The low levels of He₂H⁴⁺ as a bent triatomic

Nuclei 1–3, of charges 2, 2, 1, are fixed in the xy plane with R₁₂ = 3, R₂₃ = 3 and an angle of 45° at 2, which the x axis bisects. An electron in ℝ³, at distances r₁, r₂, r₃ from them, has H = −½Δ − 2/r₁ − 2/r₂ − 1/r₃ in atomic units. Which levels lie below −1.445, and in what order?

Bounds are rounded outwards (lower ones down, upper ones up). Gaps come from the printed bounds.

The point group is Cs, and no two sites are equivalent. Its 2 symmetry sectors are named here by a function that belongs to each, about the centroid, (s) being the invariant one. The second level of (s) is called 2(s). One s orbital on each of the 3 sites spans 3×(s), and the 9 p orbitals span 6×(s) and 3×(z).

The table gives the distances Rᵢⱼ and, from their unrounded values, the potential of the other charges Zⱼ and ⟨H⟩ (rounded up) in each nucleus's own 1s orbital.
site | to 1 | to 2 | to 3 | Σ Zⱼ/Rᵢⱼ | 1s energy
1 | 0 | 3 | 2.30 | 1.10 | −3.10
2 | 3 | 0 | 3 | 1.00 | −2.99
3 | 2.30 | 3 | 0 | 1.54 | −2.00

By Birman–Schwinger, the levels below −(1.7)²/2 are as many as the eigenvalues above 1.7 of Σ ZᵢPᵢₙ/n, where Zᵢ is site i's charge and Pᵢₙ projects on its shell n of Sturmians (hydrogen orbitals with exponent 1.7) in the inner product of −½Δ + 1.445. Past shell N, replacing 1/n by 0 can only lower that count, and by 1/(N+1) only raise it. The larger count is finite once 5/(N+1) < 1.7, from N = 2 on. Interval arithmetic gives these numbers of levels in each sector, and of states in all:
N | (s) | (z) | states | time
2 | 2–12 | 0–3 | 2–15 | 10 ms
3 | 3–8 | 0–2 | 3–10 | 20 ms
4 | 3–5 | 1 | 4–6 | 30 ms
6 | 4 | 1 | 5 | 60 ms
So exactly 5 states, not counting spin, lie below −1.445.

Moving the exponent from 1.7 until a count changes encloses each level E.
level | N=4 (0.2 s) | N=8 (0.6 s) | N=12 (5.8 s) | functions | last gap/(−E)
1(s) | [−3.48, −2.74] | [−3.20, −3.05] | [−3.158, −3.107] | 1092 | 2%
2(s) | [−3.41, −2.44] | [−3.07, −2.89] | [−3.020, −2.955] | 1092 | 2%
3(s) | [−2.12, −1.77] | [−2.012, −1.966] | [−2.000, −1.983] | 1092 | 0.9%
4(s) | [−1.73, −1.24] | [−1.610, −1.557] | [−1.595, −1.576] | 1092 | 1%
1(z) | [−1.60, −1.48] | [−1.5705, −1.5634] | [−1.5690, −1.5674] | 858 | 0.1%
Of 4 pairs of levels in different sectors, these columns order 3, 3 and 4. N = 12 proves 1(s) < 2(s) < 3(s) < 4(s) < 1(z).

The first excitation, to 2(s), costs between 0.0870 and 0.203.

With all lengths times 2, N = 12 gives 1(s) in [−2.63, −2.44], 2(s) in [−2.59, −2.38], 3(s) in [−1.332, −1.310], 4(s) in [−1.194, −1.167] and 1(z) in [−1.0616, −1.0524]. These enclosures don't show that any pair changes order.